Ground-state energy of soft matter in the plane with the soft-core repulsion 1/(1 + (r/0.65)⁶)

Identical classical particles lie in the plane at mean density 1, with the pair energy v(r) = 1/(1 + (r/0.65)⁶). They may coincide. Bound e₀, the infimum of the energy per particle e over all periodic configurations, with any cell and any number of particles in it.

Bounds are rounded outwards (lower ones down, upper ones up). Gaps come from the printed bounds.

Poisson summation gives, for any smooth and rapidly falling radial h,
e = [ĥ(0) − h(0)]/2 + ½ Σ n (v − h)(r) + ½ Σ m ĥ(k),
where n is the mean number of partners at distance r, m ≥ 0 is the Bragg intensity at |k| > 0 (1 for each reciprocal vector of a lattice), and transforms use exp(−2πik·x). The first term is Cohn and Kumar's bound if h ≤ v and ĥ ≥ 0. Numerically v̂(0) = 1.605, and v̂ dips to −0.072 at k = 1.18, so h = v isn't allowed. The triangular crystal has its first Bragg shell at 1.075, and putting that at the dip would take (1.075/1.18)² = 0.83 particles per site.

The best trial crystal from a wider scan, and four of its rivals, with each pair on a site costing v(0) = 1. Both v and e use the unrounded r, and e covers all shells, with the tail bounded.
crystal | per site | first three r (n) on other sites | v(r) | e, at most
triangular | 1 | 1.075 (6), 1.861 (6), 2.149 (6) | 0.0467, 0.00181, 0.000765 | 0.1492901
square | 1 | 1 (4), 1.414 (4), 2 (4) | 0.0701, 0.00934, 0.00118 | 0.1650
kagome | 1 | 0.931 (4), 1.612 (4), 1.861 (6) | 0.104, 0.00428, 0.00181 | 0.2245
triangular | 2 | 1.52 (12), 2.632 (12), 3.039 (12) | 0.00609, 0.000227, 9.57×10⁻⁵ | 0.539
square | 2 | 1.414 (8), 2 (8), 2.828 (8) | 0.00934, 0.00118, 0.000147 | 0.544

A certificate of degree 3. With x = πr² and y = πk², the transform takes x, x², x³ times e⁻ˣ to 1 − y, 2 − 4y + y², 6 − 18y + 9y² − y³ times e⁻ʸ. So
h = (0.522 + 0.181x + 0.0722x² − 0.00786x³) e⁻ˣ has
ĥ = (0.80024 − 0.32832y + 0.00146y² + 0.00786y³) e⁻ʸ.
Interval arithmetic proves h ≤ v and ĥ ≥ 0. It's nearly tight at r = 1.08 (v = 0.04537, h = 0.04530) and k = 1.08 (ĥ = 9.0×10⁻⁵). With ĥ(0) = 0.80024 it gives e₀ ≥ 0.139.

Higher degrees, verified in the same way, with the best of five widths. Gaps are relative to the upper bound. The shells (uncertified) are the first with a weight over 0.001 in the relaxed optimum, the cheapest n, m ≥ 0 that obey Poisson's formula to that degree. No configuration need have them.
degree | x/πr² | r (n) | k (m) | lower bound | gap | seconds (for that width)
3 | 1 | 1.083 (6.26) | 1.083 (6.26) | 0.13961 | 6.5% | 0.05
7 | 0.5 | 1.077 (6.06), 1.942 (10), 2.703 (12.4) | 1.078 (6.1) | 0.14819 | 0.74% | 0.08
15 | 0.5 | 1.075 (6), 1.867 (6.27), 2.16 (5.78) | 1.075 (6), 1.879 (7.25) | 0.149076 | 0.14% | 0.1
27 | 0.5 | 1.075 (6), 1.861 (5.98), 2.148 (6.01) | 1.075 (6), 1.861 (5.98) | 0.1492282 | 0.041% | 0.3
41 | 0.5 | 1.075 (6), 1.861 (6), 2.149 (6) | 1.075 (6), 1.861 (6) | 0.1492654 | 0.017% | 0.6
So 0.1492654 ≤ e₀ ≤ 0.1492901.

In the best trial state, the first three shells in r and in k each supply under 0.1% of the gap. Farther shells supply over 99.9%.

The last h also proves e₀ ≥ 0.42817718ρ − 0.27891178 at every density ρ.